An atom without the Pauli principle: 34 bosons around a charge 51

In atomic units and in the continuum, 34 bosons of unit mass around a fixed charge 51 have H = Σ (pᵢ²/2 − 51/rᵢ) + Σ 1/rᵢⱼ, with 561 pairs. Bound the lowest energy E.

Final and intermediate bounds are rounded outwards (lower ones down, upper ones up), with their coefficients rounded in the safe direction. Gaps and percentages come from the printed numbers.

1. No repulsion. All 34 can be in 1s, so E ≥ −34·51²/2 ≥ −44220.

2. Pair projections. Let Pᵢ project particle i on e^(−51r), outside which its energy is at least −2601/8. Two particles in e^(−51r) have ⟨r₁₂⟩ = 35/816, so by Cauchy–Schwarz 1/rᵢⱼ ≥ (816/35)PᵢPⱼ. With n = Σ Pᵢ,
H ≥ −44217/4 − 7803n/8 + (408/35)n(n − 1).
Raising n lowers this while n < 5355/128, so the worst n is 34: E ≥ −44217/4 − 132651/4 + 457776/35 ≥ −31140.

3. Onsager's inequality with a fitted potential. The kernel (1 − e^(−μr))/r < 1/r is positive definite, and completing its square about a potential u(r)/r with u(0) = 0 gives Σ 1/rᵢⱼ ≥ Σ u(rᵢ)/rᵢ − ½∫(u′² + u″²/μ²)dr − 17μ. Choose a positive orbital φ with the cusp 51, and read off the Φ = u/r that makes it the ground state of p²/2 − 51/r + Φ. The rows are at and near φ's optimized power.
For φ = y^0.5·e^(−36r) with y = 1/(1 + 30r), the level is −648 and Φ = 990y + 337.5y². Then u′ = 652.5y² + 675y³, u″ = −30(1305y³ + 2025y⁴) and dr = −dy/(30y²), so
∫u′² = (652.5²/3 + 652.5·337.5 + 0.8·337.5²)/30 ≤ 15110, ∫u″² = 30·(0.8·652.5² + 4·652.5·337.5 + 36·337.5²/7) ≤ 54220000,
and μ = 150 gives E ≥ −34·648 − 15110/2 − 54220000/(2·150²) − 2550 ≥ −33350.
For φ = y·e^(−31r) with y = 1/(1 + 20r), the level is −480.5 and Φ = 1020y + 400y². Then u′ = 620y² + 800y³, u″ = −20(1240y³ + 2400y⁴) and dr = −dy/(20y²), so
∫u′² = (620²/3 + 620·400 + 0.8·400²)/20 ≤ 25210, ∫u″² = 20·(0.8·620² + 4·620·400 + 36·400²/7) ≤ 42450000,
and μ = 140 gives E ≥ −34·480.5 − 25210/2 − 42450000/(2·140²) − 2380 ≥ −32410.
For φ = y²·e^(−25r) with y = 1/(1 + 13r), the level is −312.5 and Φ = 988y + 507y². Then u′ = 481y² + 1014y³, u″ = −13(962y³ + 3042y⁴) and dr = −dy/(13y²), so
∫u′² = (481²/3 + 481·507 + 0.8·507²)/13 ≤ 40510, ∫u″² = 13·(0.8·481² + 4·481·507 + 36·507²/7) ≤ 32280000,
and μ = 120 gives E ≥ −34·312.5 − 40510/2 − 32280000/(2·120²) − 2040 ≥ −34050.

4. A trial state. All 34 in e^(−ζr), where ⟨1/r₁₂⟩ = 5ζ/8, have ⟨H⟩ = 17ζ² − 1734ζ + 2805ζ/8. At ζ = 651/16, E ≤ −34·(651/16)²/2 ≤ −28140.

Result: −31140 ≤ E ≤ −28140. Relative to the trial energy's rise above step 1, 16080, the gaps are 18.7% (pair projections) and 26.6% (Onsager, fitted orbital). The best product state has −28410 (uncertified), 2730 above the lower bound and 270 below the upper. For the power 1, the terms in μ come to about 3460, or 81.0% of that bound's gap of 4270.

Second case. 34 bosons of unit mass around a fixed charge 68 have H = Σ (pᵢ²/2 − 68/rᵢ) + Σ 1/rᵢⱼ, with 561 pairs.

1. No repulsion. All 34 can be in 1s, so E ≥ −34·68²/2 ≥ −78610.

2. Pair projections. Let Pᵢ project particle i on e^(−68r), outside which its energy is at least −578. Two particles in e^(−68r) have ⟨r₁₂⟩ = 35/1088, so by Cauchy–Schwarz 1/rᵢⱼ ≥ (1088/35)PᵢPⱼ. With n = Σ Pᵢ,
H ≥ −19652 − 1734n + (544/35)n(n − 1).
Raising n lowers this while n < 1785/32, so the worst n is 34: E ≥ −19652 − 58956 + 610368/35 ≥ −61170.

3. Hulthén screening. With v = δ/(e^(δr) − 1), 34 bosons in the potential −68v have at least S = −17(68 − δ/2)² = −78608 + 1156δ − 17δ²/4. A cloud with potential Q(1/r − v) turns p²/2 − 68/r into Q/68 of the screened operator plus 1 − Q/68 of the bare one, and each is filled separately. The kernel w = 1/r − v has a positive Fourier transform (Mathieu's inequality), and w(0) = δ/2. So the w-energy of 34 unit charges and a central −Q, self-energies included, isn't negative: Σ 1/rᵢⱼ ≥ QΣ w(rᵢ) − (34 + Q²)δ/4. The rows show the best Q from a scan of integers, and a few others.
Q = 17: E ≥ (1/4)S − (3/4)·78610 − (34/4 + 289/4)δ ≥ −78610 + 208.2δ − 1.063δ², at least −68420 for δ = 98.
Q = 23: E ≥ (23/68)S − (45/68)·78610 − (34/4 + 529/4)δ ≥ −78610 + 250.2δ − 1.438δ², at least −67730 for δ = 87.
Q = 34: E ≥ (1/2)S − (1/2)·78610 − (34/4 + 1156/4)δ ≥ −78610 + 280.5δ − 2.125δ², at least −69360 for δ = 66.

4. Onsager's inequality with a fitted potential. The kernel (1 − e^(−μr))/r < 1/r is positive definite, and completing its square about a potential u(r)/r with u(0) = 0 gives Σ 1/rᵢⱼ ≥ Σ u(rᵢ)/rᵢ − ½∫(u′² + u″²/μ²)dr − 17μ.
For φ = y^0.3·e^(−53r) with y = 1/(1 + 50r), the level is −1404.5 and Φ = 1545y + 487.5y². Then u′ = 1057.5y² + 975y³, u″ = −50(2115y³ + 2925y⁴) and dr = −dy/(50y²), so
∫u′² = (1057.5²/3 + 1057.5·487.5 + 0.8·487.5²)/50 ≤ 21570, ∫u″² = 50·(0.8·1057.5² + 4·1057.5·487.5 + 36·487.5²/7) ≤ 209000000,
and μ = 230 gives E ≥ −34·1404.5 − 21570/2 − 209000000/(2·230²) − 3910 ≥ −64430.
For φ = y^0.6·e^(−50r) with y = 1/(1 + 30r), the level is −1250 and Φ = 1440y + 432y². Then u′ = 1008y² + 864y³, u″ = −30(2016y³ + 2592y⁴) and dr = −dy/(30y²), so
∫u′² = (1008²/3 + 1008·432 + 0.8·432²)/30 ≤ 30790, ∫u″² = 30·(0.8·1008² + 4·1008·432 + 36·432²/7) ≤ 105500000,
and μ = 200 gives E ≥ −34·1250 − 30790/2 − 105500000/(2·200²) − 3400 ≥ −62620.
For φ = y·e^(−47r) with y = 1/(1 + 21r), the level is −1104.5 and Φ = 1428y + 441y². Then u′ = 987y² + 882y³, u″ = −21(1974y³ + 2646y⁴) and dr = −dy/(21y²), so
∫u′² = (987²/3 + 987·441 + 0.8·441²)/21 ≤ 43600, ∫u″² = 21·(0.8·987² + 4·987·441 + 36·441²/7) ≤ 73940000,
and μ = 160 gives E ≥ −34·1104.5 − 43600/2 − 73940000/(2·160²) − 2720 ≥ −63520.

5. A trial state. All 34 in e^(−ζr), where ⟨1/r₁₂⟩ = 5ζ/8, have ⟨H⟩ = 17ζ² − 2312ζ + 2805ζ/8. At ζ = 923/16, E ≤ −34·(923/16)²/2 ≤ −56570.

Result: −61170 ≤ E ≤ −56570. Relative to the trial energy's rise above step 1, 22040, the gaps are 20.9% (pair projections), 50.6% (Onsager, Hulthén cloud) and 27.5% (Onsager, fitted orbital). The best product state has −56830 (uncertified). For the power 0.6, the terms in μ come to about 4720, or 78.0% of that bound's gap of 6050.

Third case. 34 bosons of unit mass around a fixed charge 100 have H = Σ (pᵢ²/2 − 100/rᵢ) + Σ 1/rᵢⱼ, with 561 pairs.

1. No repulsion. All 34 can be in 1s, so E ≥ −34·100²/2 = −170000.

2. Pair projections. Let Pᵢ project particle i on e^(−100r), outside which its energy is at least −1250. Two particles in e^(−100r) have ⟨r₁₂⟩ = 7/320, so by Cauchy–Schwarz 1/rᵢⱼ ≥ (320/7)PᵢPⱼ. With n = Σ Pᵢ,
H ≥ −42500 − 3750n + (160/7)n(n − 1).
Raising n lowers this while n < 2625/32, so the worst n is 34: E ≥ −42500 − 127500 + 179520/7 = −1010480/7 ≥ −144360.

3. Onsager's inequality with a fitted potential. The kernel (1 − e^(−μr))/r < 1/r is positive definite, and completing its square about a potential u(r)/r with u(0) = 0 gives Σ 1/rᵢⱼ ≥ Σ u(rᵢ)/rᵢ − ½∫(u′² + u″²/μ²)dr − 17μ.
For φ = y^0.2·e^(−85.2r) with y = 1/(1 + 74r), the level is −3629.52 and Φ = 2356.16y + 657.12y². Then u′ = 1699.04y² + 1314.24y³, u″ = −74(3398.08y³ + 3942.72y⁴) and dr = −dy/(74y²), so
∫u′² = (1699.04²/3 + 1699.04·657.12 + 0.8·657.12²)/74 ≤ 32760, ∫u″² = 74·(0.8·1699.04² + 4·1699.04·657.12 + 36·657.12²/7) ≤ 665800000,
and μ = 340 gives E ≥ −34·3629.52 − 32760/2 − 665800000/(2·340²) − 5780 ≥ −148450.
For φ = y^0.4·e^(−81.6r) with y = 1/(1 + 46r), the level is −3329.28 and Φ = 2347.84y + 592.48y². Then u′ = 1755.36y² + 1184.96y³, u″ = −46(3510.72y³ + 3554.88y⁴) and dr = −dy/(46y²), so
∫u′² = (1755.36²/3 + 1755.36·592.48 + 0.8·592.48²)/46 ≤ 51050, ∫u″² = 46·(0.8·1755.36² + 4·1755.36·592.48 + 36·592.48²/7) ≤ 387800000,
and μ = 300 gives E ≥ −34·3329.28 − 51050/2 − 387800000/(2·300²) − 5100 ≥ −145980.
For φ = y^0.8·e^(−79.2r) with y = 1/(1 + 26r), the level is −3136.32 and Φ = 2188.16y + 486.72y². Then u′ = 1701.44y² + 973.44y³, u″ = −26(3402.88y³ + 2920.32y⁴) and dr = −dy/(26y²), so
∫u′² = (1701.44²/3 + 1701.44·486.72 + 0.8·486.72²)/26 ≤ 76260, ∫u″² = 26·(0.8·1701.44² + 4·1701.44·486.72 + 36·486.72²/7) ≤ 178100000,
and μ = 200 gives E ≥ −34·3136.32 − 76260/2 − 178100000/(2·200²) − 3400 ≥ −150400.

4. A trial state. All 34 in e^(−ζr), where ⟨1/r₁₂⟩ = 5ζ/8, have ⟨H⟩ = 17ζ² − 3400ζ + 2805ζ/8. At ζ = 1435/16, E ≤ −34·(1435/16)²/2 ≤ −136740.

Result: −144360 ≤ E ≤ −136740. Relative to the trial energy's rise above step 1, 33260, the gaps are 22.9% (pair projections) and 27.8% (Onsager, fitted orbital). The best product state has −137000 (uncertified). For the power 0.4, the terms in μ come to about 7250, or 78.5% of that bound's gap of 9240.